Glauber dynamics of the Ising model with mixed couplings in a field on the breathing kagome lattice

Every site of the breathing kagome lattice (each site has 2 up-triangle bonds and 2 down-triangle bonds) has a spin + or −. A configuration's weight has a factor 3/2 per up-triangle bond with equal spins, 1/2 per down-triangle bond with equal spins and 2 per +. At rate 1 each site is redrawn given the rest. Bound the generator's least nonzero decay rate Δ, for all large periodic systems whose sides are multiples of 6 cells.

All bounds and ranges are rounded outwards (lower limits down, upper ones up). The percentage width comes from the printed bounds.

Dobrushin's bound. A one-site difference between two coupled copies heals at rate 1. It spreads to a neighbour no faster than its influence, the total variation by which it changes that neighbour's law. So Δ ≥ 1 − Σ influence. Throughout, outside neighbours are treated as independent, even if shared or adjacent, which only adds cases. A site's law, as one neighbour (the partner) changes, with one row for each value of its odds:
other neighbours | odds +:− without the partner | P(+) if the partner is +, − | influence
up-triangle bond:
up-triangle +, down-triangle ++ | 3:4 | 9/17, 1/3 | 10/51
up-triangle +, down-triangle +− | 3:1 | 9/11, 2/3 | 5/33
up-triangle +, down-triangle −− | 12:1 | 18/19, 8/9 | 10/171
up-triangle −, down-triangle ++ | 1:3 | 1/3, 2/11 | 5/33
up-triangle −, down-triangle +− | 4:3 | 2/3, 8/17 | 10/51
up-triangle −, down-triangle −− | 16:3 | 8/9, 32/41 | 40/369
down-triangle bond:
up-triangle ++, down-triangle + | 9:4 | 9/17, 9/11 | 54/187
up-triangle ++, down-triangle − | 9:1 | 9/11, 18/19 | 27/209
up-triangle +−, down-triangle + | 1:1 | 1/3, 2/3 | 1/3
up-triangle +−, down-triangle − | 4:1 | 2/3, 8/9 | 2/9
up-triangle −−, down-triangle + | 4:9 | 2/11, 8/17 | 54/187
up-triangle −−, down-triangle − | 16:9 | 8/17, 32/41 | 216/697
Here 1 − (2·10/51 + 2·1/3) is −1/17, so it fails.

Pairs. Minus the generator is a sum H of projectors hₓ = 1 − (conditional average over site x), which commute unless adjacent, so H² ≥ H + Σ{h,h′} over bonds. Also {h,h′} ≥ −c(h + h′), with c the two sites' maximal correlation given the rest. The largest distinct values:
bond | their odds without each other | joint weights | c²
up-triangle | 3:4, 3:4 | [[9,8], [8,16]] | 80²/(17·24·17·24) = 100/2601
down-triangle | 1:1, 1:1 | [[1,2], [2,1]] | 3²/(3·3·3·3) = 1/9
So the largest c on each bond equals the largest influence, and this gains nothing on Dobrushin.

The coefficient of h may depend on the other sites, which h leaves alone. An exact check shows {h,h′} + ah + a′h′ ≥ 0 with these a, listed by the site's odds without its partner, for partner +, −:
down-triangle bond: 9:4 → 0.234, 0.451; 16:9 → 0.286, 0.37; 9:1 → 0.121, 0.259; 1:1 → 0.283, 0.384; 4:1 → 0.195, 0.392; 4:9 → 0.29, 0.289
up-triangle bond: 3:4 → 0.225, 0.175; 12:1 → 0.2, 0.019; 4:3 → 0.218, 0.171; 16:3 → 0.115, 0.089; 3:1 → 0.173, 0.122; 1:3 → 0.176, 0.169
Over its bonds, a site's a add up, for example, to 2·0.234 + 2·0.225 = 0.918 amid up-triangle ++, down-triangle ++; 0.451 + 0.121 + 2·0.173 = 0.918 amid up-triangle ++, down-triangle +−; 2·0.283 + 0.175 + 0.176 = 0.917 amid up-triangle +−, down-triangle ++; 0.384 + 0.195 + 0.218 + 0.122 = 0.919 amid up-triangle +−, down-triangle +−; 2·0.392 + 0.019 + 0.115 = 0.918 amid up-triangle +−, down-triangle −−; 0.286 + 0.289 + 2·0.171 = 0.917 amid up-triangle −−, down-triangle +−; 2·0.37 + 2·0.089 = 0.918 amid up-triangle −−, down-triangle −−. The largest possible sum is 0.919, so Δ ≥ 0.081.

Clusters. A semidefinite program shares the products in H² among the bonds and the connected sets of k sites, so that each set's Σb{h,h′} + Σah is ≥ 0 for every boundary. Then Δ ≥ 1 − Σa, summed over the sets that contain a site.
k | shapes | boundary cases | Δ ≥ (each a constant) | Δ ≥ (each a depends on the neighbours) | unknowns in the latter | seconds
2 | 2 | 42 | fails (≈ −0.059) | 0.0841 | 24 | 0.03
3 | 3 | 206 | 0.335 | 0.359 | 87 | 0.3
4 | 4 | 786 | 0.339 | 0.363 | 168 | 6
Without the positive products of non-neighbours, k = 4 gives 0.359.

Upper bound. Δ ≤ ⟨H²⟩/⟨H⟩ for any test function. Take Σεₓuₓ, with u = 1, −1 on +, − and ε having phases in multiples of π/3 whose differences have mean cosine 1 on up-triangle bonds and −1/2 on down-triangle bonds (averaging over the pattern's symmetric images gives every such bond that mean). With dₓ = hₓuₓ, the ratio is 1 + 2Σ_bonds Re(ε*ε′)⟨dd′⟩/Σ_sites |ε|²⟨d²⟩. Each average lies between its extremes over all boundary conditions of a surrounding patch:
patch | ⟨d²⟩ | ⟨dd′⟩ up-triangle | ⟨dd′⟩ down-triangle | Δ ≤
7 sites (0.01 s) | 0.588 to 0.806 | −0.136 to −0.08 | 0.133 to 0.236 | 0.637
10 sites (0.02 s) | 0.641 to 0.799 | −0.135 to −0.092 | 0.14 to 0.233 | 0.595
14 sites (0.03 s) | 0.695 to 0.794 | −0.134 to −0.103 | 0.159 to 0.226 | 0.541
20 sites (0.6 s) | 0.722 to 0.787 | −0.132 to −0.114 | 0.182 to 0.217 | 0.480
Per cell, the last is 1 + (−6·0.114 − 3·0.182)/(3·0.787). So 0.363 ≤ Δ ≤ 0.480, a width of 24% of the upper bound.